Ground state of 22 particles with the inverse-cube repulsion 1/r³ on a sphere under gravity

22 identical classical particles lie on the sphere ρ² + z² = 1, each with the energy U = 10(1 + z) (ρ is the distance from the z axis). Each of the 231 pairs adds v = 1/r³, with r the straight-line distance. Enclose the lowest energy E₀ over all configurations.

Bounds are rounded outwards (lower ones down, upper ones up). Gaps come from the printed bounds.

The tangent in r² at r = 1.45 gives v ≥ 0.82004 − 0.23402r² (rounded outwards). All points lie in a ball of squared radius 1, so Σ_pairs r² ≤ 484, while U ≥ 0, and E₀ ≥ 76.

The best of 600 numerical descents (point group Cs), with its particles grouped by place on the meridian, and with distances and energies from the unrounded positions:
particles | ρ | z | azimuths φ (°) | nearest r | ΣU | Σv within
1 | 0.307 | 0.952 | 82 | 0.875 | 19.52 | 0
1 | 0.647 | 0.763 | 262 | 0.851 | 17.63 | 0
4 | 0.88 to 0.89 | 0.46 to 0.47 | 30 134 195 330 | 0.78 to 0.79 | 58.61 | 3.74
3 | 0.98 to 1 | 0.06 to 0.18 | 82 238 286 | 0.72 to 0.76 | 33.03 | 2.23
6 | 0.92 to 0.99 | −0.39 to −0.15 | 0 45 119 164 205 319 | 0.66 to 0.7 | 43.89 | 13.19
4 | 0.67 to 0.84 | −0.74 to −0.54 | 14 82 150 262 | 0.65 to 0.68 | 13.47 | 5.33
2 | 0.492 | −0.87 | 218 306 | 0.66 | 2.59 | 3.10
1 | 0.221 | −0.975 | 82 | 0.649 | 0.25 | 0
Pairs between rows add 157.91. The total, verified and rounded up, gives E₀ ≤ 374.5.

Let K(x, x′) = Σ_m K_m(s, s′) cos m(φ − φ′), s being the place on the meridian. If each K_m is a positive semidefinite form in a few functions of s, then Σ_ij K, with i = j included, is a sum of squares. Subtracting it and sharing the one-body terms among the pairs gives E₀ ≥ 231 min [v − 2K(x, x′) + W(x) + W(x′)] with W = [U − K(x, x)]/21. With functions adapted to the trial configuration above, a semidefinite program picks K at sampled positions, and the minimum is then bounded rigorously on small cells that cover all positions. Its dual, the relaxed optimum, is a pair distribution that no configuration need have. The table gives its (uncertified) particle count and mean z in zones cut midway between the rows above. Gaps are relative to 22a|v′(a)| = 198, with a = 0.693 the median nearest distance.
functions for m = 0, 1, … | relaxed optimum | lower bound | gap | seconds
5 2 1 1 | 0.04 at 0.96, 0.11 at 0.73, 4 at 0.45, 1.11 at 0.22, 0.62 at −0.2, 15.72 at −0.66, 0.31 at −0.87, 0.09 at −0.98 | 275.6 | 50% | 5.3
6 4 3 2 1 | 0.72 at 0.93, 0.22 at 0.81, 3.08 at 0.44, 3.38 at 0.16, 4.55 at −0.28, 6.32 at −0.58, 2.84 at −0.88, 0.89 at −0.99 | 342.1 | 16% | 4.3
9 6 5 4 3 2 1 | 0.72 at 0.93, 1.27 at 0.74, 2.89 at 0.48, 3.86 at 0.12, 5.22 at −0.26, 4.87 at −0.63, 2.36 at −0.88, 0.81 at −0.97 | 367.3 | 3.6% | 5.1
11 9 8 7 6 5 4 3 2 1 | 0.67 at 0.92, 2.04 at 0.74, 2.4 at 0.47, 4.52 at 0.12, 4.56 at −0.28, 4.92 at −0.63, 2.13 at −0.87, 0.76 at −0.98 | 372.2 | 1.2% | 8.3
13 12 11 10 9 8 7 6 5 4 3 2 1 | 0.61 at 0.93, 1.9 at 0.75, 2.6 at 0.47, 4.13 at 0.13, 5.25 at −0.27, 4.68 at −0.64, 1.85 at −0.88, 0.98 at −0.97 | 372.4 | 1.1% | 14

Of the best kernel's gap of 2.1 (with shares from unrounded values), 24% is the trial's Σ_ij K, led by m = 6 (5%), m = 0 (5%) and m = 1 (5%). Passing from sampled positions to whole cells loses 23%, and the rest is pairs above the minimum.

The number n of particles with z > cos(9π/32) ≈ 0.634 is 2 in the trial and 2.51 in the best kernel's relaxed optimum. Once n is fixed, pairs with two, one or no particles there can have separate minima. For n = 2 a new kernel gives 1 × 1.6126 + 40 × 1.6125 + 190 × 1.6113 ≥ 372.2. One more kernel is made for n = 0 to 1 together and one for n = 3 to 22 together (22 s in all), and each n takes the best bound from any kernel, the earlier ones included:
n | E, at least
0 to 12 | 372.4
13 to 17 | 372.5
18 to 22 | 372.6
No value of n is ruled out. In all, 372.4 ≤ E₀ ≤ 374.5, a gap of 1.1% against the tangent's 151%.